The dipole moment μ_z of NHCHCHCHCHCHCHO from density matrices under an energy cap

C₆H₇NO is the planar all-trans zigzag NH–CH–CH–CH–CH–CH–CH–O, numbered 1 to 8 in that order. Its chain bonds lie in the yz plane at ±30° to +y, with the even atoms towards +z, and all its angles are 120°, with the zigzag continued by the H on N1. It has N1–C2 = 1.28, C2–C3 = 1.46, C3–C4 = 1.36, C4–C5 = 1.45, C5–C6 = 1.36, C6–C7 = 1.47, C7–O8 = 1.22, N–H = 1.01 and C–H = 1.09 Å. Ĥ is the Coulomb Hamiltonian of 8 π electrons (50 more are frozen) in 8 orbitals: π₁² π₂² π₃² π₄² of Hartree–Fock (RHF) in cc-pVDZ, and the 4 virtual π combinations closest to the STO-3G space. Its rounded integrals define a finite-basis problem, not the continuum one. Energies are in mEh, with totals counted from E(RHF) = −360.562 Eh. The Fock levels are π₁ −537 (43% on O8), π₂ −497 (28% on C2), π₃ −435 (25% on C5), π₄ −329, π₅ 116 (19% on C3), π₆ 229 (22% on C7), π₇ 332 (22% each on C2 and C7) and π₈ 395 (21% each on C4 and C5). Percentages are uncertified weights of orbitals on atoms and, below, of vectors in excitations i → a of the RHF determinant (only the largest are listed).

ψ is the lowest of 1764 ¹A′ states (in Cs), and A is the dipole moment μ_z, Σqz over all charges q, about the centre of nuclear charge (in D). Operators are projected on these states. Enclose ⟨A⟩ in ψ by semidefinite programs over the 1108 elements of the one- and two-electron density matrices, given the electron number N, the spin S and an upper bound U on the energy. Bounds are rounded outwards. Widths are taken from the printed bounds; other table entries, intermediate steps and diagnostics use unrounded values.

The one-electron matrix of A has the rounded eigenvalues −2.01, −1.74, −1.5, −0.86, 1.02, 1.54, 1.78, 2.05, and the frozen electrons add 0.92. Filling the unrounded ones from either end with 4 pairs gives A₋ = −11.3 ≤ A ≤ A₊ = 13.8. Shell by shell, RHF gives 0.9225 (frozen electrons) + 2×0.1123 (π₁) − 2×0.1828 (π₂) − 2×0.0785 (π₃) − 2×0.0782 (π₄) ≈ 0.468. Every state has ⟨O†O⟩ ≥ 0 for O ~ aa (D), a†a† (Q) and a†a (G), and ⟨O†O + OO†⟩ ≥ 0 for aaa (T1). For O ~ a†a that keep its spin and spatial symmetry, the eigenstate ψ also obeys 28 Brillouin equations ⟨[Ĥ, O]⟩ = 0 (B) and, being the lowest, stability, ⟨[O†, [Ĥ, O]]⟩ ≥ 0 (St). So ⟨A⟩ lies between the extremes of A over all density matrices that pass these tests and have ⟨Ĥ⟩ ≤ U; no gap is needed. With U = −108.69, from full CI, verified dual solutions give these intervals, whose widths are in units of 0.177, the distance from RHF's 0.468 to the uncertified true 0.645:
conditions | largest block | seconds | energy ≥ | ⟨A⟩ | width
D and occupations ≤ 2 | 36 | 2.7 | −2724 | [−11.3, 13.8] | 140
DQ | 36 | 4.2 | −1267 | [−4.5, 6.3] | 61
DQG | 64 | 10 | −115.0 | [−0.2, 1.5] | 9.6
DQG + B | 64 | 9.8 | −115.0 | [0.46, 0.85] | 2.2
DQG + T1 | 168 | 35 | −110.1 | [0.27, 1.03] | 4.3
DQG + T1 + B | 168 | 36 | −110.1 | [0.57, 0.73] | 0.90

B removes 77% of the DQG width. It cannot raise the energy bound, since the relaxed set is closed under orbital rotations. T1 takes the distance from that bound to U from 6.31 to 1.41, for which a square-root law predicts a width of 1.7×√(1.41/6.31) ≈ 0.80; it is 0.76. Keeping occupations between 0 and 2, DQG + B gives [0.38, 0.97] without D, [0.42, 0.94] without Q and [−2.4, 4.6] without G.

On states of this N and S, with the squares O†O sorted by O's spin, the DQG certificates read, with rounded multipliers, A + 0.2 ⪰ 0.0640(U − Ĥ) + squares, whose mean in ψ includes 30% from singlet D, 28% from singlet G and 22% from singlet Q; and 1.5 − A ⪰ 0.0638(U − Ĥ) + squares, whose mean in ψ includes 32% from singlet D, 27% from singlet G and 22% from singlet Q. DQG's extreme one-electron density matrices (uncertified) differ most in:
element | of A | at the minimum | in ψ | at the maximum
π₄–π₅ | 1.25 | −0.054 | 0.023 | 0.081
π₃–π₆ | 1.28 | −0.052 | 0.011 | 0.061
π₂–π₇ | 1.14 | −0.040 | 0.004 | 0.042
π₂–π₈ | 1.19 | −0.045 | −0.007 | 0.035
The minimum has |⟨[Ĥ, O]⟩| = 74 for the rotation of π₃ into π₆, and a violated doublet T1 condition, led by a(π₃) a(π₆) a(π₅). The maximum has |⟨[Ĥ, O]⟩| = 75 for the rotation of π₃ into π₆, and a violated doublet T1 condition, led by a(π₃) a(π₆) a(π₅).

Looser caps give these intervals, beside the extremes over genuine states under the same cap:
cap U | all ¹A′ states (uncertified) | DQG | DQG + B | DQG + B + St
none | – | [−11.3, 13.8] | [−5.7, 8.3] | [−3.1, 5.3]
0 (RHF) | [−2.7, 4.0] | [−2.9, 4.1] | [−0.3, 1.8] | [−0.3, 1.8]
−98.8 (CISD) | [−0.4, 1.6] | [−0.7, 2.0] | [0.35, 0.98] | [0.35, 0.98]
−108.69 (full CI) | [0.630, 0.659] | [−0.2, 1.5] | [0.46, 0.85] | [0.46, 0.85]

Under the RHF and CISD caps, DQG + B gives a narrower interval than perfect knowledge of which density matrices belong to states would. With no cap, B and St leave 33% of DQG's interval, and B alone 56%. The RHF value, 0.468, is first excluded by DQG + T1 + B, and that proves that correlation in this space raises ⟨A⟩ by 0.10 to 0.27 D. ⟨A⟩ is positive, as DQG + B is the first to prove.